Density-matrix bounds for ClClO as the Cl1–O bond stretches, (6e, 5o)

The model geometry is Cs, with these bond lengths in Å: Cl1–O 1.52; Cl1–Cl2 2.20. Angle: Cl2–Cl1–O 115°. From there Cl1–O is set to r = 1.3, 1.52, 1.8, 2.2, 2.6, 3 and 3.8 Å, the pieces moving rigidly. At each point H is the Coulomb Hamiltonian of 6 electrons in the 5 natural orbitals of a ¹A′ CASSCF/cc-pVDZ solution, with 18 inner orbitals (14 a′, 4 a″) kept full. This finite model is defined by its integrals in double precision, and its lower bounds say nothing about the continuum.

Orbitals at 1.52 Å (Cs labels; main atomic weights):
1 (a″): π*(Cl1–O); O 2p 71%, Cl1 3p 28%
2 (a′): σ(Cl1–O); O 2p 54%, Cl1 3p 42%
3 (a′): mixed; O 2p 66%, Cl2 3p 25%
4 (a′): σ*(Cl1–Cl2); Cl1 3p 31%, Cl2 3p 31%, O 2p 29%
5 (a′): σ*(Cl1–O); Cl1 3p 44%, O 2p 37%

E(r) is H's lowest singlet eigenvalue, in millihartree (mEh) from −993.634 hartree. The correlation energy will mean its depth below the restricted Hartree–Fock solution of H that is reached from Φ, the closed-shell determinant of these orbitals with most weight in that state. How do the lower bounds hold up along this path, and do MP2 or coupled cluster fall below them?

Energy bounds are rounded outwards (lower ones down, upper ones up), and MP2, CCSD and CCSD(T) energies towards E. The bounds' gaps, and the percentages that follow, come from the printed numbers, and are rounded up where marked ≤.

⟨H⟩ is linear in the one- and two-electron density matrices (the moments), so its minimum under conditions that every state obeys is a lower bound, here certified in interval arithmetic. The minimizing moments are called the optimum. With annihilators a, occupations n = a†a and their total N, ⟨B†B⟩ ≥ 0 for any linear combination B of monomials aa (D), a†a† (Q) or a†a (G). For aaa (T1) or a†aa (T2), the three-electron terms cancel in ⟨B†B + BB†⟩ ≥ 0. The moments are spin-invariant, and obey the sum rules ⟨X(N − 6)⟩ = ⟨XS_z⟩ = 0 for X = 1 or a†a.

Full CI gives the trial state Ψ (¹A′), which is numerically exact, so the gaps below are the lower bounds' own slack.
r | natural occupations | weight of Φ | correlation energy | E ≤
1.3 Å | 2.00 1.98 1.95 0.05 0.02 | 0.96 | 64.0 | −18.755
1.52 Å | 2.00 1.96 1.87 0.13 0.04 | 0.92 | 92.0 | −96.091
1.8 Å | 1.99 1.90 1.69 0.31 0.11 | 0.80 | 116 | −83.279
2.2 Å | 2.00 1.65 1.27 0.72 0.35 | 0.53 | 123 | −48.151
2.6 Å | 2.00 1.32 1.08 0.92 0.68 | 0.32 | 134 | −37.930
3 Å | 2.00 1.15 1.03 0.97 0.85 | 0.24 | 141 | −36.567
3.8 Å | 2.00 1.04 1.00 1.00 0.96 | 0.20 | 143 | −36.309

Lower bounds, with each gap as a share of the correlation energy:
r | DQ | DQG | DQG+T1 | DQG+T1+T2
1.3 Å | −159.1 (219%) | −20.299 (2.4%) | −19.507 (1.2%) | −18.801 (0.072%)
1.52 Å | −324 (248%) | −100.38 (4.7%) | −97.873 (1.9%) | −96.419 (0.36%)
1.8 Å | −451 (317%) | −91.82 (7.4%) | −86.37 (2.7%) | −84.061 (0.67%)
2.2 Å | −595 (445%) | −54.68 (5.3%) | −49.523 (1.1%) | −48.580 (0.35%)
2.6 Å | −683 (481%) | −41.30 (2.5%) | −38.069 (0.10%) | −37.966 (0.027%)
3 Å | −733 (494%) | −37.536 (0.69%) | −36.583 (0.011%) | −36.571 (0.0028%)
3.8 Å | −794 (530%) | −36.365 (0.039%) | −36.310 (≤ 0.00070%) | −36.310 (≤ 0.00070%)
mean seconds | 0.02 | 0.03 | 0.04 | 0.1

Next is the DQG optimum, uncertified. An eigenvalue is the least value of a condition's mean square over B with coefficients of norm 1 (– if above −10⁻⁵).
r | DQG gap | largest difference from Ψ's occupations | T1 eigenvalue | T2 eigenvalue | gap closed by T1
1.3 Å | 1.544 | 0.0037 | −0.0017 | −0.0027 | 51%
1.52 Å | 4.289 | 0.011 | −0.0073 | −0.011 | 58%
1.8 Å | 8.541 | 0.015 | −0.019 | −0.031 | 64%
2.2 Å | 6.529 | 0.029 | −0.039 | −0.067 | 79%
2.6 Å | 3.37 | 0.046 | −0.067 | −0.11 | 96%
3 Å | 0.969 | 0.037 | −0.076 | −0.12 | 98%
3.8 Å | 0.056 | 0.010 | −0.078 | −0.13 | 98%

At 1.52 Å, Ψ has the leading weights |22200⟩ 0.915, |22020⟩ 0.054, |21111⟩ 0.016 (digits are occupations of that point's natural orbitals, in order). The DQG optimum violates T2, for example on orbitals 2 [σ(Cl1–O)], 3 [mixed], 4 [σ*(Cl1–Cl2)] and 5 [σ*(Cl1–O)]. Take B₁ = a†₄↓a₅↑a₃↑ and B₂ = a†₃↓a₃↑a₂↑ (braces are anticommutators).
rounded mean of | Ψ | DQG
{B₁†, B₁} = n₃↑(1−n₄↓)n₅↑ + (1−n₃↑)n₄↓(1−n₅↑) = n₄↓ − n₃↑n₄↓ + n₃↑n₅↑ − n₄↓n₅↑ | 0.0654 | 0.0711
{B₂†, B₂} = n₂↑n₃↑(1−n₃↓) + (1−n₂↑)(1−n₃↑)n₃↓ | 0.0049 | 0.0019
{B₁†, B₂} = −[n₃↑ + (1−n₃↑)]a†₃↓a†₅↑a₄↓a₂↑ = −a†₃↓a†₅↑a₄↓a₂↑ | −0.0163 | −0.0186
In the last column the cross term's size exceeds the Cauchy–Schwarz limit √(0.0711×0.0019) = 0.0116. For B = B₁ + 3B₂, ⟨B†B + BB†⟩ = 0.0711 + 9×0.0019 − 6×0.0186 = −0.0234, against 0.0117 in Ψ. Alone, this 2×2 block gives E ≥ −99.86, closing 12% of the gap.

That optimum also violates T1, for example on orbitals 2 [σ(Cl1–O)], 3 [mixed], 4 [σ*(Cl1–Cl2)] and 5 [σ*(Cl1–O)]. Take B₁ = a₄↓a₄↑a₂↑ and B₂ = a₅↑a₄↑a₃↓.
rounded mean of | Ψ | DQG
{B₁†, B₁} = n₂↑n₄↑n₄↓ + (1−n₂↑)(1−n₄↑)(1−n₄↓) = 1 − n₂↑ − n₄↑ − n₄↓ + n₂↑n₄↑ + n₂↑n₄↓ + n₄↑n₄↓ | 0.0654 | 0.0708
{B₂†, B₂} = n₃↓n₄↑n₅↑ + (1−n₃↓)(1−n₄↑)(1−n₅↑) | 0.0049 | 0.0024
{B₁†, B₂} = [n₄↑ + (1−n₄↑)]a†₂↑a†₄↓a₅↑a₃↓ = a†₂↑a†₄↓a₅↑a₃↓ | 0.0163 | 0.0186
In the last column the cross term's size exceeds the Cauchy–Schwarz limit √(0.0708×0.0024) = 0.0130. For B = B₁ − 3B₂, ⟨B†B + BB†⟩ = 0.0708 + 9×0.0024 − 6×0.0186 = −0.0192, against 0.0117 in Ψ. Alone, this 2×2 block gives E ≥ −100.16, closing 5.1% of the gap.

At 1.8 Å, where the DQG gap is largest in mEh, Ψ has the leading weights |22200⟩ 0.805, |22020⟩ 0.129, |20202⟩ 0.026. The DQG optimum violates T2, for example on orbitals 2 [σ(Cl1–O)], 3 [mixed] and 5 [σ*(Cl1–O)]. Take B₁ = a†₅↓a₅↑a₂↑ and B₂ = a†₃↓a₃↑a₂↑.
rounded mean of | Ψ | DQG
{B₁†, B₁} = n₂↑n₅↑(1−n₅↓) + (1−n₂↑)(1−n₅↑)n₅↓ = n₅↓ + n₂↑n₅↑ − n₂↑n₅↓ − n₅↑n₅↓ | 0.004 | 0.001
{B₂†, B₂} = n₂↑n₃↑(1−n₃↓) + (1−n₂↑)(1−n₃↑)n₃↓ | 0.004 | −0.002
{B₁†, B₂} = [n₂↑ + (1−n₂↑)]a†₃↓a†₅↑a₅↓a₃↑ = a†₃↓a†₅↑a₅↓a₃↑ | 0.003 | 0.009
The last column's −0.002 for B₂ is already impossible, and the cross term makes it worse. For B = B₁ − B₂, ⟨B†B + BB†⟩ = 0.001 − 0.002 − 2×0.009 = −0.019, against 0.002 in Ψ. Alone, this 2×2 block gives E ≥ −91.03, closing 9.2% of the gap.

That optimum also violates T1, for example on orbitals 3 [mixed], 4 [σ*(Cl1–Cl2)] and 5 [σ*(Cl1–O)]. Take B₁ = a₅↓a₄↑a₃↑ and B₂ = a₅↑a₄↑a₃↓.
rounded mean of | Ψ | DQG
{B₁†, B₁} = n₃↑n₄↑n₅↓ + (1−n₃↑)(1−n₄↑)(1−n₅↓) = 1 − n₃↑ − n₄↑ − n₅↓ + n₃↑n₄↑ + n₃↑n₅↓ + n₄↑n₅↓ | 0.004 | 0.004
{B₂†, B₂} = n₃↓n₄↑n₅↑ + (1−n₃↓)(1−n₄↑)(1−n₅↑) | 0.004 | 0.000
{B₁†, B₂} = [n₄↑ + (1−n₄↑)]a†₃↑a†₅↓a₅↑a₃↓ = a†₃↑a†₅↓a₅↑a₃↓ | 0.003 | 0.009
In the last column B₂ has a mean square of about zero, which by Cauchy–Schwarz leaves no room for such a cross term. For B = B₁ − B₂, ⟨B†B + BB†⟩ = 0.004 + 0.000 − 2×0.009 = −0.014, against 0.002 in Ψ. Alone, this 2×2 block gives E ≥ −91.41, closing 4.8% of the gap.

At 3.8 Å, Ψ has the leading weights |21111⟩ 0.249, |22200⟩ 0.198, |22020⟩ 0.195. The DQG optimum violates T1, for example on orbitals 2 [σ(Cl1–O)], 3 [in-plane π(Cl1–O)], 4 [in-plane π*(Cl1–O)] and 5 [σ*(Cl1–O)]. Take B₁ = a₄↓a₄↑a₂↑ and B₂ = a₅↓a₄↑a₃↑.
rounded mean of | Ψ | DQG
{B₁†, B₁} = n₂↑n₄↑n₄↓ + (1−n₂↑)(1−n₄↑)(1−n₄↓) = 1 − n₂↑ − n₄↑ − n₄↓ + n₂↑n₄↑ + n₂↑n₄↓ + n₄↑n₄↓ | 0.375 | 0.499
{B₂†, B₂} = n₃↑n₄↑n₅↓ + (1−n₃↑)(1−n₄↑)(1−n₅↓) | 0.166 | 0.000
{B₁†, B₂} = [n₄↑ + (1−n₄↑)]a†₂↑a†₄↓a₅↓a₃↑ = a†₂↑a†₄↓a₅↓a₃↑ | −0.250 | −0.167
For B = B₁ + 2B₂, the last column gives ⟨B†B + BB†⟩ = 0.499 + 4×0.000 − 4×0.167 = −0.169, against 0.039 in Ψ. Alone, this 2×2 block, the better of two tried, gives E ≥ −36.344, closing 38% of the gap.

MP2, CCSD (iterated from the CISD amplitudes) and CCSD(T) are floating-point values for the same H, on the restricted Hartree–Fock solution that Φ relaxes to. A value below a lower bound is marked with the first rung that shows it. A – means that the method was not run, the reference being too poor, or did not converge. A ? means that the printed bounds do not decide. Unmarked values lie above E.
r | HOMO–LUMO gap (hartree) | MP2 | CCSD | CCSD(T)
1.3 Å | 0.67 | −8.8 | −18.41 | −18.53
1.52 Å | 0.51 | −78.7 | −93.7 | −95.26
1.8 Å | 0.40 | −20.3 | −70.6 | −83.64 ?
2.2 Å | 0.38 | 64.5 | −30.6 | −52.4 < DQG+T1
2.6 Å | 0.33 | 91.9 | – | –
3 Å | 0.31 | 101.5 | – | –
3.8 Å | 0.30 | 104.1 | – | –
CCSD(T) is below this H's exact energy at 2.2 Å, by at least −48.580 − (−52.4) = 3.82 mEh (3.1% of the correlation energy).

One point's lower bound and another's upper bound enclose E(3.8 Å) − E(1.52 Å), which the trial energies put at 59.782.
conditions | at least | at most | width over that
DQG | −36.365 − (−96.091) = 59.726 | −36.309 − (−100.38) = 64.071 | 7.3%
DQG+T1 | −36.310 − (−96.091) = 59.781 | −36.309 − (−97.873) = 61.564 | 3.0%
DQG+T1+T2 | −36.310 − (−96.091) = 59.781 | −36.309 − (−96.419) = 60.11 | 0.55%
DQG proves that 1.52 Å is the lowest of these points in this orbital space, whereas DQ cannot rule out 1.3 Å, 1.8 Å, 2.2 Å, 2.6 Å, 3 Å or 3.8 Å.